Order of two Bloch levels at Γ in a tetragonal lattice with space group P4₂2₁2

A particle in the infinite continuum has H = −∇² + V, with

V = 0.2 C₁ − 0.1 C₂ − 0.2 C₃
C₁ = cos x cos z + cos y cos z
C₂ = cos x sin 2z − cos y sin 2z
C₃ = sin x sin y cos 3z

The coordinates are the phases bᵢ·r of the cell's reciprocal basis, so ∇² = ∂x² + ∂y² + 0.25∂z², with energies in units of ħ²b₁²/2m. Reciprocal vectors G = (h, j, l) have integer entries, and |G|² = h² + j² + 0.25l².

At Bloch vector k = (0, 0, 0), sector A is even under (x, y, z) → (−y, −x, −z), and odd under (−x + π, y + π, −z + π). Sector B is odd under (−y, −x, −z) and (y + π, −x + π, z + π). Bound their lowest levels, E_A and E_B, and Δ = E_B − E_A.

Bounds are rounded outwards (lower ones down, upper ones up). Percentages, and bounds on Δ for this V, come from the printed numbers.

Term by term V ≥ −(0.2×2 + 0.1×2 + 0.2×1) = −0.8, and subdividing the cell proves V ≥ v = −0.401.

Sector A has symmetrized waves of kinetic energy 0.25, 1, 1.25, …, of which eleven are needed.

function | kinetic energy t | mean square
f₁ = cos z | 0.25 | 1/2
f₂ = cos x + cos y | 1 | 1
f₃ = cos x sin z − cos y sin z | 1.25 | 1/2
f₄ = cos x cos 2z + cos y cos 2z | 2 | 1/2
f₅ = cos x cos y cos z | 2.25 | 1/8
f₆ = sin x sin y cos 2z | 3 | 1/8
f₇ = cos x sin 3z − cos y sin 3z | 3.25 | 1/2
f₈ = cos 2x cos z + cos 2y cos z | 4.25 | 1/2
f₉ = cos 2x sin 2z − cos 2y sin 2z | 5 | 1/2
f₁₀ = sin x sin y cos 4z | 6 | 1/8
f₁₁ = sin 2x sin y cos 3z + sin x sin 2y cos 3z | 7.25 | 1/4

C₁f₁ = (1/2) f₂ + (1/2) f₄
C₂f₁ = (1/2) f₃ + (1/2) f₇
C₃f₁ = (1/2) f₆ + (1/2) f₁₀
Vf₁ = 0.1 f₂ − 0.05 f₃ + 0.1 f₄ − 0.1 f₆ − 0.05 f₇ − 0.1 f₁₀
C₁f₂ = f₁ + 2 f₅ + (1/2) f₈
C₂f₂ = (1/2) f₉
C₃f₂ = (1/2) f₁₁
Vf₂ = 0.2 f₁ + 0.4 f₅ + 0.1 f₈ − 0.05 f₉ − 0.1 f₁₁

So f₁ has energy θ = 0.25, and squared couplings (after normalization) w₂ = 0.1²×2 = 0.02, w₃ = 0.05² = 0.0025, w₄ = 0.1² = 0.01, w₆ = 0.1²/4 = 0.0025, w₇ = 0.05² = 0.0025 and w₁₀ = 0.1²/4 = 0.0025. Orthogonal to f₁ and f₂, H ≥ t + v ≥ 1.25 − 0.401 = 0.849. So E = 0.2106 is a lower bound if the Schur complement of H − E on f₁ and f₂ is nonnegative. Each other function lowers that by at most the product of its couplings over t + v − E, which leaves 1/2 × [[a, b], [b, c]], with
a = 0.0394 − 0.0025/0.6384 − 0.01/1.3884 − 0.0025/2.3884 − 0.0025/2.6384 − 0.0025/5.3884 ≥ 0.02582
c = 1.5788 − 0.04/1.6384 − 0.01/3.6384 − 0.0025/4.3884 − 0.005/6.6384 ≥ 1.55031
b = 0.2
As a > 0 and ac ≥ b², E_A ≥ 0.2106. From above, f₁ + u f₂ has energy (0.25 + 0.4 u + 2 u²)/(1 + 2 u²), and u = −0.13 gives E_A ≤ 0.2243.

Sector B starts at t = 0.25, 1.25, 2, …, of which 15 are needed.

function | t | mean square
g₁ = sin z | 0.25 | 1/2
g₂ = cos x cos z − cos y cos z | 1.25 | 1/2
g₃ = cos x sin 2z + cos y sin 2z | 2 | 1/2
g₄ = cos x cos y sin z | 2.25 | 1/8
g₅ = sin 3z | 2.25 | 1/2
g₆ = sin x sin y sin 2z | 3 | 1/8
g₇ = cos x cos 3z − cos y cos 3z | 3.25 | 1/2
g₈ = cos 2x − cos 2y | 4 | 1
g₉ = cos 2x sin z + cos 2y sin z | 4.25 | 1/2
g₁₀ = cos x cos y sin 3z | 4.25 | 1/8
g₁₁ = sin 2x sin y sin z + sin x sin 2y sin z | 5.25 | 1/4
g₁₂ = sin x sin y sin 4z | 6 | 1/8
g₁₃ = cos 2x sin 3z + cos 2y sin 3z | 6.25 | 1/2
g₁₄ = cos 2x cos 4z − cos 2y cos 4z | 8 | 1/2
g₁₅ = sin 2x sin y sin 5z + sin x sin 2y sin 5z | 11.25 | 1/4

C₁g₁ = (1/2) g₃
C₂g₁ = (1/2) g₂ − (1/2) g₇
C₃g₁ = −(1/2) g₆ + (1/2) g₁₂
Vg₁ = −0.05 g₂ + 0.1 g₃ + 0.1 g₆ + 0.05 g₇ − 0.1 g₁₂
C₁g₃ = (1/2) g₁ + g₄ + (1/2) g₅ + (1/4) g₉ + g₁₀ + (1/4) g₁₃
C₂g₃ = (1/4) g₈ − (1/4) g₁₄
C₃g₃ = −(1/4) g₁₁ + (1/4) g₁₅
Vg₃ = 0.1 g₁ + 0.2 g₄ + 0.1 g₅ − 0.025 g₈ + 0.05 g₉ + 0.2 g₁₀ + 0.05 g₁₁ + 0.05 g₁₃ + 0.025 g₁₄ − 0.05 g₁₅

Here θ = 0.25, and w₂ = 0.05² = 0.0025, w₃ = 0.1² = 0.01, w₆ = 0.1²/4 = 0.0025, w₇ = 0.05² = 0.0025 and w₁₂ = 0.1²/4 = 0.0025. Keeping g₁ and g₃, with E = 0.2376 below 1.25 − 0.401:
a = 0.0124 − 0.0025/0.6114 − 0.0025/2.3614 − 0.0025/2.6114 − 0.0025/5.3614 ≥ 0.00582
c = 1.7624 − 0.02/1.6114 − 0.00125/3.3614 − 0.0125/3.6114 − 0.00125/4.6114 − 0.0025/5.6114 − 0.000625/7.3614 − 0.00125/10.6114 ≥ 1.74523
b = 0.1
As a > 0 and ac ≥ b², E_B ≥ 0.2376. From above, g₁ + u g₃ has energy (0.25 + 0.2 u + 2 u²)/(1 + u²), and u = −0.057 gives E_B ≤ 0.2444.

So far 0.0133 ≤ Δ ≤ 0.0338, which already puts A lower. Now let P project on a sector's n functions of least kinetic energy, listed above or not. Ritz's upper bound ignores the rest. Schur's lower bound keeps the couplings to them, but lowers V to −0.401 among them. Aronszajn's lowers W = V + 0.401 ≥ 0 to WP(PWP)⁻¹PW, and also bounds the second level, which Temple's inequality needs.

sector | n | Ritz (upper) | Schur | Aronszajn | Temple | (upper − best lower)/splitting | time
A | 1 | 0.250 | 0.188 | 0.195 | 0.157 | 214% | 2 ms
A | 3 | 0.2219 | 0.2121 | 0.2124 | 0.1990 | 37% | 2 ms
A | 7 | 0.2161 | 0.2135 | 0.2136 | 0.2063 | 9.7% | 2 ms
A | 16 | 0.21432 | 0.21384 | 0.21385 | 0.21114 | 1.8% | 3 ms
A | 36 | 0.21388032 | 0.21387939 | 0.21387939 | 0.21386772 | 0.0036% | 5 ms
A | 81 | 0.21387943 | 0.21387942 | 0.21387942 | 0.21387936 | 3.9×10⁻⁵% | 14 ms
B | 1 | 0.250 | 0.236 | 0.236 | 0.217 | 54% | 2 ms
B | 3 | 0.2419 | 0.2392 | 0.2393 | 0.2341 | 10% | 2 ms
B | 7 | 0.24008 | 0.23958 | 0.23958 | 0.23748 | 1.9% | 3 ms
B | 18 | 0.2396215 | 0.2396155 | 0.2396155 | 0.2395807 | 0.023% | 3 ms
B | 40 | 0.23961661 | 0.23961584 | 0.23961584 | 0.23960827 | 0.0030% | 6 ms
B | 88 | 0.23961588 | 0.23961586 | 0.23961586 | 0.23961582 | 7.8×10⁻⁵% | 17 ms

Hence 0.02573643 ≤ Δ ≤ 0.02573646, and A is lower. Among all the levels at this k (uncertified), E_A is band 2 and E_B is band 3.

First-order perturbation theory gives Δ = 0, missing the splitting. Second order gives 0.25 − 0.02/0.75 − 0.0025/1 − 0.01/1.75 − 0.0025/2.75 − 0.0025/3 − 0.0025/5.75 ≈ 0.2129418 for A, which is provably too low, by about 3.6% of |Δ|. For B it gives 0.25 − 0.0025/1 − 0.01/1.75 − 0.0025/2.75 − 0.0025/3 − 0.0025/5.75 ≈ 0.2396085, which is provably too low, by about 0.029% of |Δ|.

By Hellmann–Feynman, ⟨C⟩ is a level's slope in that term's amplitude. Every term has mean 0 in f₁ and g₁. The means in the converged states are uncertified, and the last column is proved.

term | mean in state A | in state B | Δ without the term
C₁ | −0.31 | −0.06 | [−0.000001, 0.000000]
C₂ | 0.06 | 0.07 | [0.0259, 0.0260]
C₃ | 0.01 | 0.01 | [0.0257, 0.0258]